A moment hierarchy for spins 1/2 on a gyroelongated hexagonal bicupola

All 36 sites have spin s = 1/2. H = Σ J Sᵢ·Sⱼ over 84 bonds:
J = 3 on 1–14, 3–16, 5–18, 7–20, 9–22, 11–24
J = 1 on the path 1–2–…–24, the path 25–26–…–30, the path 31–32–…–36, 1–12, 1–13, 1–25, 2–14, 2–15, 2–25, 3–15, 3–26, 4–16, 4–17, 4–26, 5–17, 5–27, 6–18, 6–19, 6–27, 7–19, 7–28, 8–20, 8–21, 8–28, 9–21, 9–29, 10–22, 10–23, 10–29, 11–23, 11–30, 12–24, 12–30, 13–24, 13–31, 14–31, 15–32, 16–32, 17–33, 18–33, 19–34, 20–34, 21–35, 22–35, 23–36, 24–36, 25–30, 31–36
It has 6.9×10¹⁰ states and 12 site symmetries. Enclose its ground-state energy E₀.

Bounds are rounded outwards (lower ones down, upper ones up). Gaps and percentages come from the printed bounds.

Luttinger–Tisza. As a matrix, J + diag(μ) ⪰ 0 for μ = 4.85 on {1,3,5,7,9,11,14,16,18,20,22,24}, 1.62 on {2,4,6,8,10,12,13,15,17,19,21,23} and 3.69 on {25…36}. Then H + ½Σ μSᵢ² is a sum of squares, and E₀ ≥ −½Σ μ s(s+1) = −½(12×4.85×0.75 + 12×1.62×0.75 + 12×3.69×0.75) ≥ −45.720. With s² instead, unentangled states have ⟨H⟩ ≥ −15.240.

Or split H into solvable pieces and their symmetry images, and add up the minima. S(A) sums the spins on the sites A:
  0.5 S₂₅·S(1,2,26,30) ≥ −0.5×(1/2)×(2 + 1) = −0.75 [12 images]
  0.5 S₁·S(12,14,25) ≥ −0.5×(1/2)×(3/2 + 1) = −0.625 [12 images]
  0.5 S₂·S(3,15,25) ≥ −0.5×(1/2)×(3/2 + 1) = −0.625 [12 images]
  0.5 S(1,2,14)² ≥ 0.5×(1/2)×(3/2) = 0.375 [12 images]
Pairs in several pieces get their full J: 2×0.5 = 1 on 1–12, 1–25, 2–15, 2–25, 25–26; 2×1 + 2×0.5 = 3 on 1–14 (and pairs equivalent by symmetry). Subtract the squares' s(s+1) terms, 18×0.75 = 13.5. So E₀ ≥ −12×0.75 − 12×0.625 − 12×0.625 + 12×0.375 − 13.5 = −33. Luttinger–Tisza's optimum would make 0.5 S₂₅·S(1,2,26,30) ≈ −1.38, below its minimum.

Singlets on 1–14, 2–15, 3–16, 4–26, 5–18, 6–27, 7–20, 8–28, 9–22, 10–29, 11–24, 12–13, 17–33, 19–34, 21–35, 23–36, 25–30, 31–32 give E₀ ≤ −6×2.25 − 12×0.75 = −22.5.

Matrix-product states of spin 0 keeping 10, 30, 100 and 300 multiplets (31 s) certify E₀ ≤ −25.944, −26.300, −26.388 and −26.395. From below, minimize ⟨H⟩ over moments that obey ⟨O†O⟩ ≥ 0 for O in a growing span of operators, and two commutator conditions that any ground state meets. Quadratics are Sᵢ·Sⱼ, Sᵢ×Sⱼ and the symmetric traceless tensors SᵢᵃSⱼᵇ. Gaps are relative to the best trial energy, −26.395:
  the identity and the 36 spins, which is Luttinger–Tisza with the best μ (63 moments, <0.1 s): E₀ ≥ −45.679, gap 73%
  + quadratics on the 84 bonds (915 moments, 1 s): E₀ ≥ −27.764, gap 5.2%
  + ⟨[H, Sᵢ·Sⱼ×Sₖ]⟩ = 0 on connected sites, where it needs no new moments (915 moments, 1 s): E₀ ≥ −27.760, gap 5.2%
  + ⟨[O†, [H, O]]⟩ ≥ 0 on bonds (927 moments, 2 s): E₀ ≥ −27.555, gap 4.4%
So −0.7655 ≤ E₀/36 ≤ −0.7331. Entanglement gains at least −15.24 + 26.395 = 11.155, and the enclosure's width, 1.16, is 10% of that.

The quadratics gain 17.915 in reaching −27.764. That bound barely changes without Sᵢ·Sⱼ, falls to −29.862 (12% of the gain lost) without Sᵢ×Sⱼ and barely changes without the tensors.

Uncertified mean ⟨Sᵢ·Sⱼ⟩ in the last relaxation (trial state in brackets), for 108 of the 630 pairs:
  distance 1: −0.016 (−0.032) on 12 pairs like 1–2, −0.157 (−0.085) on 12 pairs like 1–12, −0.036 (0.003) on 12 pairs like 1–13, −0.655 (−0.704) on 6 pairs like 1–14, −0.142 (−0.075) on 12 pairs like 1–25, −0.417 (−0.471) on 6 pairs like 2–15, −0.393 (−0.373) on 12 pairs like 2–25
  distance 2: −0.048 (−0.010) on 12 pairs like 1–3
  distance 3: −0.030 (0.000) on 12 pairs like 1–4
  distance 4: 0.037 (0.005) on 12 pairs like 1–5
The pieces' gap of 25% arises as the trial state's unrounded correlations give 0.5 S₂₅·S(1,2,26,30) ≈ −0.57 against −0.75, 0.5 S₁·S(12,14,25) ≈ −0.43 against −0.625, 0.5 S₂·S(3,15,25) ≈ −0.46 against −0.625 and 0.5 S(1,2,14)² ≈ 0.39 against 0.375.

With ⟨H⟩ at most the trial energy, quadratics and commutators certify that in any ground state ⟨Sᵢ·Sⱼ⟩, averaged over the 12 pairs like 1–13, is in [−0.296, 0.154], which leaves its sign open. Likewise S(S+1) ≤ 26.8, so the total spin is at most 4.